Bounding an observable with 2-RDM conditions: 8 electrons in 6 orbitals of the molecule O=C=C=S with its C2–C3–S angle at 145°

The molecule C₂OS (SMILES O=C=C=S, with its heavy atoms numbered from the left), with its C2–C3–S angle set to 145°. It lies in the xy plane. Bond lengths in Å: O–C2 1.17; C3–S 1.59. We keep 8 electrons in 6 delocalized RHF/6-31G* orbitals, named by their main parts, and freeze the other 28. Filled in the mean field: 1 = sp(O), 2 = πz(O–C2) + πz(C3–S), 3 = πz(O–C2) − πz(C3–S), 4 = p(S). Empty: 5 = πz*(C3–S) − πz*(O–C2), 6 = πz*(C3–S) + πz*(O–C2).

H = Σ h_pq E_pq + ½ Σ (pq|rs)(E_pq E_rs − δ_qr E_ps), where E_pq = a_p†a_q + b_p†b_q, and a and b annihilate up and down electrons. Our bounds are for this finite model, defined by these rounded integrals, with h_pq = h_qp, (pq|rs) = (qp|rs) = (rs|pq) and all others zero. Repulsion integrals under 3 were replaced by their mean field. All energies are in millihartree.
h11 = −3521, h22 = −3004, h33 = −2348, h44 = −2126, h55 = −2292, h66 = −2167, h23 = −227, h25 = 211, h26 = −191, h35 = 165, h36 = −117, h56 = 250
(11|11) = 889, (11|22) = 550, (11|33) = 217, (11|44) = 130, (11|55) = 283, (11|66) = 355, (22|22) = 542, (22|33) = 254, (22|44) = 167, (22|55) = 320, (22|66) = 421, (33|33) = 368, (33|44) = 338, (33|55) = 336, (33|66) = 320, (44|44) = 468, (44|55) = 300, (44|66) = 233, (55|55) = 345, (55|66) = 361, (66|66) = 464
(12|12) = 55, (13|13) = 12, (15|15) = 22, (16|16) = 26, (23|23) = 57, (25|25) = 72, (26|26) = 83, (34|34) = 14, (35|35) = 95, (36|36) = 54, (45|45) = 11, (56|56) = 108
(11|23) = 143, (11|25) = −132, (11|26) = 116, (11|35) = −104, (11|36) = 67, (11|56) = −149, (22|23) = 97, (22|25) = −49, (22|26) = 27, (22|35) = −97, (22|36) = 29, (22|56) = −131, (33|23) = −38, (33|25) = 15, (33|26) = 9, (33|35) = 14, (33|36) = −31, (33|56) = 58, (44|23) = −48, (44|25) = 7, (44|26) = −8, (44|35) = 85, (44|36) = 4, (44|56) = 73, (55|23) = −13, (55|25) = 16, (55|26) = −3, (55|35) = −13, (55|36) = −16, (55|56) = 10, (66|23) = 8, (66|25) = 40, (66|26) = −29, (66|35) = −83, (66|36) = −38, (66|56) = −46
(12|13) = 25, (12|15) = −33, (12|16) = 35, (13|15) = −16, (13|16) = 17, (15|16) = −24, (23|25) = −49, (23|26) = 30, (23|35) = −24, (23|36) = 34, (23|56) = −61, (24|34) = −3, (25|26) = −61, (25|35) = −7, (25|36) = −41, (25|56) = 24, (26|35) = −18, (26|36) = 8, (26|56) = 13, (34|45) = 12, (34|46) = 4, (35|36) = 32, (35|56) = 36, (36|56) = −42, (45|46) = 4

We want two-sided bounds on A = E53, the one-electron density matrix element between orbital 3 and orbital 5, in the lowest singlet. Which conditions matter for it? The variational 2-RDM (two-electron reduced density matrix) lower bound, or bootstrap, is a semidefinite program. Its unknowns are the one- and two-body moments (expectation values), and it minimizes ⟨H⟩ under conditions that the true state meets. The moments that it finds, the minimizer, need not be those of any state. They can be taken real, and averaged over spin rotations and the changes of orbitals' signs that leave H unchanged. We start with the sum rules ⟨N⟩ = 8, ⟨E_pq N⟩ = 8⟨E_pq⟩ and ⟨S²⟩ = 0, and with ⟨O†O⟩ ≥ 0 for every O that removes two electrons (the P condition), adds two (Q) or moves one (G). To bound A, we minimize ⟨A⟩ or ⟨−A⟩ instead, with the ceiling ⟨H⟩ ≤ −13439.64, which is just above the energy of the trial state. At each step we try further conditions, going on to larger ones, up to a limit, if none gains much. We shortlist them by their results, and from that list keep the cheapest that narrows the range at least two thirds as much as the best. Tables also give the gain in the energy bound.

For orbital 1, say, α1 = a1†a1, β1 = b1†b1, α1′ = 1 − α1, n1 = E11, m1 = 2 − n1, S1 is its spin, and z1, s1 and d1 project on zero, single and double occupation. A configuration lists the number of electrons in each orbital. We compare with a trial state, here the lowest singlet eigenvector, at −13439.643. Its main configurations, with their weights rounded down, are 222200 91.0%, 220220 4.7%, 211211 0.94%, 202211 0.83%, 220211 0.68%, 202220 0.62%. Numbers are computed in floating point unless they are called proved. Proved bounds are rounded outwards. Unproved energies and gains can be off by 1 in their last digit, as we round them so that they add up. Working uses the printed numbers, an expectation value given without working uses the unrounded moments, and a 0 may be a small number rounded.

The trial state has ⟨A⟩ = 0.0137. Adding λA to H, made Hermitian, would change its energy by λ⟨A⟩ − ½χλ² to second order, with χ = 1.76 per hartree. So actual states with a small extra energy g can shift ⟨A⟩ by about √(2χg). P, Q and G bound the energy by −13441.134, which is g = 1.494 below the ceiling, and that suggests a range of ±0.0725. Diagonalizing H + λA for all λ shows that actual singlet states within that g shift it by −0.0721 and +0.0734 at most.

Step 1. The range is −0.0661 to 0.0799, a width of 0.1460. We always look at the end that is further from the trial state's value. Here that is the lower end, the minimizer of ⟨A⟩. We show a few of the moments, rounded, in units of 10⁻⁴. We mostly pick ones that differ a lot from the trial state's, or that A or a test below depends on.
moment | meaning | trial state | minimizer
m2m3 | holes in orbital 2 times holes in orbital 3 | 135 | 276
m3n6 | holes in orbital 3 times electrons in orbital 6 | 328 | 469
S2·S6 | spin correlation of orbital 2 and orbital 6 | 20 | 31
S5·S6 | spin correlation of orbital 5 and orbital 6 | −167 | −130
E53 | an electron from orbital 3 to orbital 5 | 137 | −661
E63² | a pair from orbital 3 to orbital 6 | −741 | −1178
E53n5 | an electron from orbital 3 to orbital 5, times electrons in orbital 5 | −53 | 199
Against the trial state, the minimizer changes the terms of H that move no electrons by +0.19. Among the others, it saves most on moving a pair from orbital 3 to orbital 6 (−2.36), then an electron from orbital 3 to orbital 5 (−1.06), then two electrons from orbitals 2 and 3 to orbitals 5 and 6 (−0.75).
With K = n5 + n6 electrons excited, ⟨K(K − 1)⟩/⟨K⟩ would be 1 for double excitations alone. It is 1.03 in the trial state and 1.19 in the minimizer, whose excitations come in larger bunches.

In the first two steps we search separately for broken equations ⟨[H, E_pq]⟩ = 0, and may reserve a numbered test for one of them, even if other kinds of test promise more. To find the other numbered tests, we scan thousands of simple inequalities at the minimizer, and pick a few that it breaks, favouring short ones with a large estimated gain.

(1) An eigenstate's energy doesn't change to first order when orbital 3 is rotated into orbital 5, so ⟨[H, E53]⟩ = 0. We write out the commutator's largest terms, with the moments as plain numbers, and add the others last.
⟨[H, E53]⟩ = ⟨380 E53 − 27 E53² + 145 m2 + 49 E52² − 103 E65m3 − 124 n6 + 51 E53E63 + …⟩ = 380(−0.0661) − 27(−0.4235) + 145(0.0514) + 49(−0.1273) − 103(0.0532) − 124(0.044) + 51(−0.0998) + (−7.43) ≈ −35.92, which is impossible.

(2) The spin of orbital 6 can couple to orbital 2 only while that holds one electron, and S2·S6 is −¾ in a singlet and ¼ in a triplet. So S2·S6 ≤ ¼ s2.
⟨¼ s2 − S2·S6⟩ = ¼(103) − 31 = −5.25, which is impossible. The trial state gives 10.2.

Erdahl's T1 condition is ⟨O†O + OO†⟩ ≥ 0 for any sum O of products of three annihilators. The three-body terms cancel.
(3) This tests the amplitude for moving an electron from orbital 2 to orbital 3 with the T1 operators u = a2a3b6, v = a2b2a6 and w = a3b3a6, writing (u,v) for ⟨u†v + vu†⟩.
(u,u) = ⟨α2α3β6 + α2′α3′β6′⟩ = ⟨½ n6 + ¼ m2m3 − ¼ m2n6 − ¼ m3n6 + ⅓ S2·S3 − ⅓ S2·S6 − ⅓ S3·S6⟩ = ½(440) + ¼(276) − ¼(602) − ¼(469) + ⅓(−41) − ⅓(31) − ⅓(−46) ≈ 12.6
(v,v) = ⟨α2β2α6 + α2′β2′α6′⟩ = ⟨½ n6 + z2 − ½ m2n6⟩ = ½(440) + 205 − ½(602) = 124
(w,w) = ⟨α3β3α6 + α3′β3′α6′⟩ = ⟨½ n6 + z3 − ½ m3n6⟩ = ½(440) + 583 − ½(469) = 568.5
(u,v) = ⟨−a3†b6†b2a6⟩ = ⟨−⅙ E32n6 − ⅓ E62E36⟩ = −⅙(2) − ⅓(126) ≈ −42
(u,w) = ⟨a6†b3†b6a2⟩ = ⟨⅙ E32n6 + ⅓ E62E36⟩ = ⅙(2) + ⅓(126) ≈ 42
(v,w) = ⟨a3†b3†b2a2⟩ = ⟨½ E32²⟩ = ½(226) = 113
For O = 7u + 3v − w, (O,O) = 49(12.6) + 9(124) + 568.5 + 42(−42) − 14(42) − 6(113) ≈ −728, which is impossible. The trial state gives 391.

T2 is like T1, but for products of a creator followed by two annihilators. T2′ extends T2 by letting each of its two squares add its own single annihilators, on any of the same orbitals, to O. Braces limit O to some orbitals. Three sets in braces give the orbitals for each of O's three factors. Doublet or quartet limits O to that spin. We can ask that a few orbitals have a positive reduced density matrix, with only the electron numbers and spins that the other orbitals can complete. Its higher moments are new unknowns, shared with any other condition on those orbitals. The Brillouin conditions are ⟨[H, E_pq]⟩ = 0, which holds in any eigenstate.
A condition's cost is its number of Lagrange multipliers: one for an equation or inequality, and r(r + 1)/2 for each spin block with r rows, which makes 2034 for P, Q and G.
To search for good orbitals for a type of condition, we estimate the gains of many choices for the end that we look at, solve with up to three of the most promising, and list the best for that end. Other candidates may just take the orbitals of a numbered test. In all we solve with 14 conditions, and list 8.
condition | cost | energy gain | least ⟨A⟩ | greatest ⟨A⟩ | width
(1) alone | 1 | 0.000 | −0.0147 | 0.0290 | 0.0437
(3) with any coefficients | 6 | 0.138 | −0.0610 | 0.0781 | 0.1391
Brillouin conditions | 15 | 0.000 | −0.0112 | 0.0263 | 0.0375
density matrix of {2,6} | 15 | 0.183 | −0.0609 | 0.0760 | 0.1369
(2) for every choice of orbitals | 30 | 0.085 | −0.0656 | 0.0798 | 0.1454
T1 on {2,3,6} | 37 | 0.278 | −0.0571 | 0.0750 | 0.1321
quartet T2 on {2,3,5,6}†{2,6}{3,6} | 78 | 0.733 | −0.0428 | 0.0606 | 0.1034
T2′ on {2,3}†{5}{2,3,5} | 146 | 0.335 | −0.0566 | 0.0723 | 0.1289
The Brillouin conditions close 0% of the energy gap, but 74% of the range. We keep (1) alone.

Step 2. We look at the lower end, the minimizer of ⟨A⟩.
moment | meaning | trial state | minimizer
m3 | holes in orbital 3 | 1229 | 1411
z3 | orbital 3 empty | 564 | 673
E53 | an electron from orbital 3 to orbital 5 | 137 | −147
E63 | an electron from orbital 3 to orbital 6 | −216 | 161
E53² | a pair from orbital 3 to orbital 5 | −4195 | −4570
⟨K(K − 1)⟩/⟨K⟩ is 1.26, against 1.03 in the trial state.

(4) An eigenstate's energy doesn't change to first order when orbital 6 is rotated into orbital 3, so ⟨[H, E36]⟩ = 0.
⟨[H, E36]⟩ = ⟨−36 E53² + 139 E53E63 + 68 n5 − 615 E63 − 34 m3n5 − 49 E52E62 + 85 E52 + …⟩ = −36(−0.457) + 139(−0.0948) + 68(0.1485) − 615(0.0161) − 34(0.2573) − 49(0.13) + 85(0.0691) + (−9.75) ≈ −15.52, which is impossible.

(5) W = S3·S6 − 3 S3·S5 vanishes unless orbital 3 has an unpaired electron. If only orbital 6 has one too, W ≥ −¾, and if only 5 has, W ≥ −¾. If both have, W is −½ in the quartet and ½ ± ½√13 in the doublets. So, rounding down, W ≥ −(11/8) s3.
⟨(11/8) s3 + S3·S6 − 3 S3·S5⟩ = (11/8)(64) + (−45) − 3(34) = −59, which is impossible. The trial state gives 27.3.

We solve with 13 conditions, and list 7.
condition | cost | energy gain | least ⟨A⟩ | greatest ⟨A⟩ | width
(4) alone | 1 | 0.000 | −0.0131 | 0.0274 | 0.0405
Brillouin conditions | 15 | 0.000 | −0.0112 | 0.0263 | 0.0375
density matrix of {2,3,6} | 91 | 0.687 | −0.0064 | 0.0257 | 0.0321
density matrix of {3,5,6} | 91 | 0.587 | −0.0070 | 0.0271 | 0.0341
(5) for every choice of orbitals | 120 | 0.058 | −0.0139 | 0.0290 | 0.0429
T1 on {2,3,5,6} | 220 | 0.877 | −0.0007 | 0.0247 | 0.0254
T2 on {2,3,5,6}†{6}{2,3,6} | 246 | 0.473 | −0.0080 | 0.0275 | 0.0355
The Brillouin conditions close 0% of the energy gap, and 14% of the range. We keep T1 on {2,3,5,6}.

Step 3. We look at the lower end, the minimizer of ⟨A⟩. The unit is now 10⁻⁵.
moment | meaning | trial state | minimizer
m2 | holes in orbital 2 | 5331 | 4669
m3 | holes in orbital 3 | 12293 | 13430
z1 | sp(O) empty | 49 | 80
E53 | an electron from orbital 3 to orbital 5 | 1374 | −72
E53² | a pair from orbital 3 to orbital 5 | −41945 | −44796

(6) An odd number of electrons in orbital 6 leaves a net spin. With Y = n6 − 1 and T = 2 S1 − S6, Y + 2Tz is odd, so its square is at least 1, and averaging over rotations gives 3Y² + 4T² ≥ 3.
⟨Y²⟩ = ⟨1 − n6 + 2 d6⟩ = 100000 − 3923 + 2(884) = 97845
⟨T²⟩ = ⟨3 s1 + ¾ s6 − 4 S1·S6⟩ = 3(0) + ¾(2155) − 4(8) ≈ 1584
⟨3Y² + 4T² − 3⟩ = 3(97845) + 4(1584) − 300000 = −129, which is impossible. The trial state gives 0.

(7) This tests the amplitude for moving an electron from orbital 2 to orbital 5 with the T2 operators u = b2†a2a5, v = b6†a5a6 and w = b5†a2a5.
(u,u) = ⟨α2β2′α5 + α2′β2α5′⟩ = ⟨½ m2 − z2 + ⅔ S2·S5⟩ = ½(4669) − 1746 + ⅔(−674) ≈ 139
(v,v) = ⟨α5α6β6′ + α5′α6′β6⟩ = ⟨½ n6 − d6 + ⅔ S5·S6⟩ = ½(3923) − 884 + ⅔(−1389) = 151.5
(w,w) = ⟨α2α5β5′ + α2′α5′β5⟩ = ⟨½ n5 − d5 + ⅔ S2·S5⟩ = ½(14571) − 6060 + ⅔(−674) ≈ 776
(u,v) = ⟨a2†b6†b2a6⟩ = ⟨−⅔ S2·S6⟩ = −⅔(234) = −156
(u,w) = ⟨b5†b2α2′ − b5†b2α5⟩ = ⟨−½ E52n5 + ½ E52m2⟩ = −½(−242) + ½(−427) = −92.5
(v,w) = ⟨a6†b5†b6a2⟩ = ⟨⅙ E52n6 + ⅓ E62E56⟩ = ⅙(9) + ⅓(−358) ≈ −118
For O = 4u + 4v + w, (O,O) = 16(139) + 16(151.5) + 776 + 32(−156) + 8(−92.5) + 8(−118) = −1252, which is impossible. The trial state gives 579.

The stability condition is ⟨[O†, [H, O]]⟩ ≥ 0 for every combination O of the E_pq, which keeps N and S and so can't lower the energy.
We solve with 24 conditions, and list 10. From a long list like this one we also drop some at random, but never the best of all for that end.
condition | cost | energy gain | least ⟨A⟩ | greatest ⟨A⟩ | width
(7) with any coefficients | 6 | 0.010 | −0.0001 | 0.0247 | 0.0248
Brillouin conditions | 15 | 0.000 | 0.0016 | 0.0225 | 0.0209
(6) for every choice of orbitals | 30 | 0.003 | −0.0006 | 0.0247 | 0.0253
T1 on {1,2,3} | 37 | 0.000 | −0.0007 | 0.0247 | 0.0254
T2′ on {4,6} | 81 | 0.005 | −0.0007 | 0.0247 | 0.0254
T2 on {2,5,6}†{5}{2,6} | 99 | 0.063 | 0.0003 | 0.0247 | 0.0244
density matrix of {2,3,5,6} | 507 | 0.537 | 0.0089 | 0.0180 | 0.0091
stability condition | 666 | 0.000 | −0.0007 | 0.0247 | 0.0254
T1 on {1,2,3,5,6} | 875 | 0.262 | 0.0034 | 0.0226 | 0.0192
doublet T2 on {2,3,5}†{2,3,6}{2,5,6} | 903 | 0.220 | 0.0018 | 0.0225 | 0.0207
We keep the density matrix of {2,3,5,6}.

For comparison, we add whole conditions to P, Q and G in place of ours.
condition | cost | energy gap | width | width with the Brillouin conditions too
all of T1 | 2695 | 0.278 | 0.0630 | 0.0139
all of T2′ | 30201 | 0.003 | 0.0091 | 0.0020

For the conditions that we kept, the Lagrange multipliers write A and −A as constants plus terms with nonnegative expectation values (sum-of-squares certificates, too long to print). Rounding them and the trial state, checking in exact arithmetic and rounding the result outwards proves 0.0089 ≤ ⟨A⟩ ≤ 0.0181.